Bounds on the addition energy of a 12-site piece of the triangular lattice in the Hubbard model

The sites, with one orbital each, lie on a triangular grid:

   1
 2   3   4       5   6
       7   8   9  10
            11  12

The 19 nearest-neighbour bonds are 1–2–3–4, 5–6, 7–8–9–10, 11–12, 1–3, 3–7, 4–7, 4–8, 5–9, 5–10, 6–10, 8–11, 9–11, 9–12 and 10–12. The Hamiltonian is H = −t Σ hᵢⱼ + Σ εᵢnᵢ + U Σ nᵢ↑nᵢ↓, where hᵢⱼ = Σσ (c†ᵢσ cⱼσ + h.c.) hops along a bond. Here t = 1 and U = 4, so energies are in units of t. The site energy εᵢ is −3 on site 6, and 0 elsewhere.

E(N) is the lowest energy of this finite lattice model with N electrons and any spin. We bound Δ = E(11) + E(9) − 2E(10).

Bounds are rounded outwards (lower ones down, upper ones up). Differences and percentages come from the printed numbers.

The one-electron levels are −4.0485, −3.0857, −2.4830, −1.4384, −0.3706, 0.0887, 1 (three times), 1.5490, 1.6354 and 2.1529, so 10 free electrons close a shell below a gap of 0.4593. Site by site, the frontier orbitals are (0.16, 0.16, −0.10, −0.18, −0.47, 0.34, −0.18, 0.22, −0.10, −0.41, 0.55, 0.09) at −0.3706 and (0.17, 0.17, −0.18, −0.16, 0.45, −0.07, −0.16, 0.36, 0.26, −0.23, 0.02, −0.63) at 0.0887.

energy | N = 9 | N = 10 | N = 11 | second difference
free electrons | −22.4818 | −22.8524 | −22.7637 | 0.4593
least interaction energy | 0 | 0 | 0 | 0
best determinant found (upper bounds) | −15.056 | −13.933 | −12.424 | 0.386
Lanczos vector (upper bounds) | −16.578 | −15.517 | −13.994 | 0.462

The Lanczos vectors have spins 1/2, 0 and 1/2. To prove Δ > 0, lower bounds on E(9) and E(11) must add up to more than 2×(−15.517) = −31.034. For each N we minimize ⟨H⟩ over moments for which ⟨A†B⟩ is a positive semidefinite matrix and ⟨A†(Σnᵢ − N)⟩ = 0, averaging over the four permutations of the sites that preserve H, and verify the dual solution in interval arithmetic. For N = 9 and 11 every multiplet has a member with total Sᶻ = ½, so that is fixed too. Rung 0 draws A and B from 1, cᵢσ, nᵢ, nᵢ↑nᵢ↓, cᵢ↑cᵢ↓ and the spins Sᵢ, and each later rung adds a family, all together with adjoints, spin-rotated images and i ↔ j.

rung | added | most moments | seconds | E(9) ≥ | E(10) ≥ | E(11) ≥ | Δ ≥ | Δ ≤
0 | – | 635 | 1.2 | −21.147 | −21.078 | −20.480 | −10.593 | 11.584
1 | nᵢ↓cᵢ↑ on the 12 sites | 913 | 2.2 | −17.464 | −16.715 | −15.431 | −1.861 | 2.858
2 | Sᶻᵢcⱼ↑ + S⁻ᵢcⱼ↓ on the 19 bonds | 2744 | 23 | −16.907 | −15.964 | −14.441 | −0.314 | 1.356

No rung decides the sign of Δ, which the trial states put at 0.462. The last brackets on the three energies are 0.329, 0.447 and 0.447 wide, which makes that on Δ 1.670 wide, or 361% of the trial states' |Δ|.

Rung 2 gives these bounds when it is told less about the sector.

rung 2 with | E(9) ≥ | E(10) ≥ | E(11) ≥ | Δ ≥ | Δ ≤
no condition on Sᶻ | −16.956 | −15.964 | −14.487 | −0.409 | 1.356
only ⟨Σnᵢ⟩ = N | −16.956 | −15.964 | −14.487 | −0.409 | 1.356

These are some of the last rung's uncertified moments, with the symmetry-averaged trial states' in brackets.

moment | N = 9 | N = 10 | N = 11
⟨n₁⟩ | 0.750 (0.758) | 0.802 (0.814) | 0.853 (0.831)
⟨n₃⟩ | 0.710 (0.701) | 0.743 (0.738) | 0.795 (0.761)
⟨n₄⟩ | 0.692 (0.709) | 0.744 (0.766) | 0.783 (0.773)
⟨n₅⟩ | 0.650 (0.601) | 0.766 (0.660) | 0.887 (0.896)
⟨n₆⟩ | 1.223 (1.266) | 1.309 (1.310) | 1.589 (1.727)
⟨n₈⟩ | 0.729 (0.718) | 0.835 (0.864) | 0.915 (0.916)
⟨n₉⟩ | 0.667 (0.658) | 0.751 (0.717) | 0.833 (0.799)
Σ⟨nᵢ↑nᵢ↓⟩ | 0.806 (0.917) | 1.018 (1.098) | 1.429 (1.631)

Around other electron numbers, rung 2 gives:

N | E(N) ≥ | E(N) ≤ | Δ ≥ | trial Δ | Δ ≤
6 | −16.437 | −16.221 | – | – | –
7 | −17.182 | −16.960 | −0.078 | 0.318 | 0.762
8 | −17.561 | −17.381 | 0.673 | 1.224 | 1.584
9 | −16.907 | −16.578 | −0.369 | 0.258 | 0.916
10 | −15.964 | −15.517 | −0.314 | 0.462 | 1.356
11 | −14.441 | −13.994 | −0.577 | 0.508 | 1.402
12 | −12.601 | −11.963 | −0.828 | 0.264 | 1.540
13 | −10.313 | −9.668 | −0.754 | 0.572 | 1.862
14 | −7.489 | −6.801 | – | – | –